Three qubits on a triangle with antisymmetric exchange, and one mode with transverse coupling

With Pauli matrices X, Y, Z and an untruncated oscillator a, in units of a's quantum,
H = −0.25(X₁Z₂ − Z₁X₂ − X₁Z₃ + Z₁X₃ + X₂Z₃ − Z₂X₃) + a†a + 0.6X₂(a + a†).
Bound the ground energy E from below, by sums of squares and by constraints on the ground state's moments.

Bounds are rounded outwards (lower ones down, upper ones up). Gaps and percentages come from the printed numbers, unless stated otherwise.

H is real and commutes with Y₁Y₂Y₃(−1)^(a†a). A Ritz state with up to 8 quanta gives E ≤ −1.15208147, which is S ≈ 0.286 below the uncoupled level at −0.866. Dropping the square A†A with A = 0.6X₂ + a leaves −0.36 − 0.25(X₁Z₂ − Z₁X₂ − X₁Z₃ + Z₁X₃ + X₂Z₃ − Z₂X₃), so E ≥ −1.2261, a gap of 0.26 S.

Any other squares A†A may be dropped too, if what remains acts on the qubits alone. Letting A combine a, a† and qubit operators of the same symmetry gives −1.1604, closing 89% of that gap. Further terms in A, the best pair first, with the runners-up in brackets:
X₁Z₂a and X₁Z₂a†: −1.1570, 93% closed (in their place, the pair with Z₂X₃a would reach about −1.1570 and that with Y₁Y₂a −1.1580).
X₁X₃a and X₁X₃a†: −1.1559, 95% closed (in their place, the pair with Z₂X₃a would reach about −1.1559 and that with Z₁X₃a −1.1561).
Y₁Y₃a and Y₁Y₃a†: −1.1547, 96% closed (in their place, the pair with Z₁Z₃a would reach about −1.1547 and that with Z₂X₃a −1.1551).
Z₁Z₃a and Z₁Z₃a†: −1.15286, 99% closed (in their place, the pair with iY₃a would reach about −1.15360 and that with X₂Z₃a −1.15360).
Z₂X₃a and Z₂X₃a†: −1.15240, 99.6% closed (in their place, the pair with Z₁Z₂a would reach about −1.15258 and that with Y₂Y₃a −1.15258).

Pruned and rounded, such a certificate is H = R + Σ Qᵢⱼvᵢ†vⱼ, with Q positive semidefinite and given by its lower triangle:
v = (X₂, iX₁Y₂, iY₁X₂, iX₁Y₃, iY₂X₃, Y₁X₂Y₃, Z₁X₂Z₃, a, X₁Z₂a, X₁Z₂a†, X₁X₃a),
Q = [0.108; 0.118, 0.398; 0.067, 0.074, 0.043; 0.067, 0.074, 0.042, 0.043; −0.024, −0.015, −0.015, −0.015, 0.007; 0.065, 0.04, 0.041, 0.041, −0.016, 0.045; 0.065, 0.04, 0.041, 0.041, −0.016, 0.044, 0.045; 0, 0, 0, 0, 0, 0, 0, 0.001; 0.049, 0.558, 0.031, 0.031, 0.012, −0.031, −0.031, 0, 0.974; 0.049, 0.042, 0.031, 0.031, −0.012, 0.031, 0.031, 0, 0, 0.024; 0, 0, 0, 0, 0, 0, 0, 0, 0, 0, 0.001].
Expanding reproduces H's terms with oscillators, here up to adjoints:
X₂a: 0.558 + 0.042 = 0.6
a†a: 0.001 + 0.974 + 0.024 + 0.001 = 1
iX₁Y₂a: −0.049 + 0.049 = 0
iZ₁Y₂a: 0.031 − 0.031 = 0
iZ₂Y₃a: −0.031 + 0.031 = 0
X₁X₂X₃a: 0.012 − 0.012 = 0
Y₁Y₂Z₃a: −0.031 + 0.031 = 0
Z₁Y₂Y₃a: 0.031 − 0.031 = 0
What remains is R = −0.713 − 0.014X₁Z₂ + 0.168(Z₁X₂ + X₁Z₃) − 0.148(Z₁Z₂ + Y₂Y₃) + 0.118X₁X₃ − 0.13(Y₁Y₃ + Z₁Z₃) − 0.25(Z₁X₃ + X₂Z₃) + 0.202Z₂X₃, whose lowest eigenvalue gives E ≥ −1.175. This short version closes 69% of the first gap.

Allowing every A that is linear in the oscillator is the same as minimizing ⟨H⟩ over moments of degree 2 with all ⟨A†A⟩ ≥ 0, and gives −1.15237. An eigenstate also has ⟨[H, O]⟩ = 0, which that optimum violates. Of the most violated cases, these four gain most, with shares from unrounded bounds:
[H, X₁X₃a²] = −1.2X₁X₂X₃a − 0.5i(Y₁a² − Y₃a²) − 2X₁X₃a² − 0.5i(X₁X₂Y₃a² − Y₁X₂X₃a²) has the mean 0.016. Imposed alone, it closes 16% of what is left.
[H, X₁X₂X₃a] = −0.6X₁X₃ + 0.5i(X₁Y₂a − Y₁X₂a − X₁Y₃a + Y₁X₃a + X₂Y₃a − Y₂X₃a) − X₁X₂X₃a has the mean −0.0065. Imposed alone, it closes 8.6% of what is left.
[H, iY₁X₂X₃a²] = −1.2iY₁X₃a − 0.5(X₁X₂a² + Y₁Y₂a² − X₁X₃a² − Y₁Y₃a²) − 2iY₁X₂X₃a² has the mean −0.0096. Imposed alone, it closes 6.9% of what is left.
[H, iY₁a²] = −1.2iY₁X₂a − 2iY₁a² + 0.5(X₁X₂a² + Z₁Z₂a² − X₁X₃a² − Z₁Z₃a²) has the mean 0.0096. Imposed alone, it closes 6.9% of what is left.
A ground state has ⟨O†[H, O]⟩ ≥ 0 as well, since O cannot lower its energy. One case limits the fourth moment:
O = a²: ⟨1.2X₂a†²a + 2a†²a²⟩ ≤ 0.

In the table O runs over the products whose commutator fits the degree, and ⟨Oᵢ†[H, Oⱼ]⟩ is a positive matrix.
constraints | moments | lower bound | gap/S | time
degree 2: squares | 95 | −1.15237 | 0.0010 | 20 ms
and [H, O] | 95 | −1.152150 | 2.4e-4 | 30 ms
and O†[H, O] | 95 | −1.15208210* | 2.2e-6 | 0.3 s
degree 4: squares alone | 239 | −1.15237 | 0.0010 | 0.2 s
and O†[H, O] for O = a² | 239 | −1.1520877 | 2.2e-5 | 0.1 s
and [H, O] | 239 | −1.1520837 | 7.8e-6 | 0.2 s
and O†[H, O] | 239 | −1.15208154* | 2.4e-7 | 3 s
*Proved, but the solver was too inaccurate to tell whether these constraints give more.
Squares of degree 4 alone gain nothing, as their quartic terms cannot cancel. The solver's residuals are bounded with the ground state's ‖aᵏψ‖ ≤ 0.6ᵏ, which follows from taking those powers for O. Maximizing ⟨H⟩ under the last row's constraints gives E ≤ −1.1520814 with no trial state.

With ⟨H⟩ held below the Ritz bound, the sixth row encloses these moments of the equal mixture of ground states:
moment | first row's optimum (uncertified) | proved
⟨X₁Z₂⟩ | 0.344 | [0.3432, 0.3433]
⟨Z₁X₂⟩ | −0.647 | [−0.6480, −0.6479]
⟨X₁Z₃⟩ | −0.647 | [−0.6480, −0.6479]
⟨Z₁X₃⟩ | 0.647 | [0.6479, 0.6480]
⟨X₂Z₃⟩ | 0.647 | [0.6479, 0.6480]
⟨Z₂X₃⟩ | −0.344 | [−0.3433, −0.3432]
⟨X₂a⟩ | −0.516 | [−0.5147, −0.5146]
⟨a²⟩ | 0.309 | [0.3087, 0.3089]
⟨a†a⟩ | 0.286 | [0.2851, 0.2852]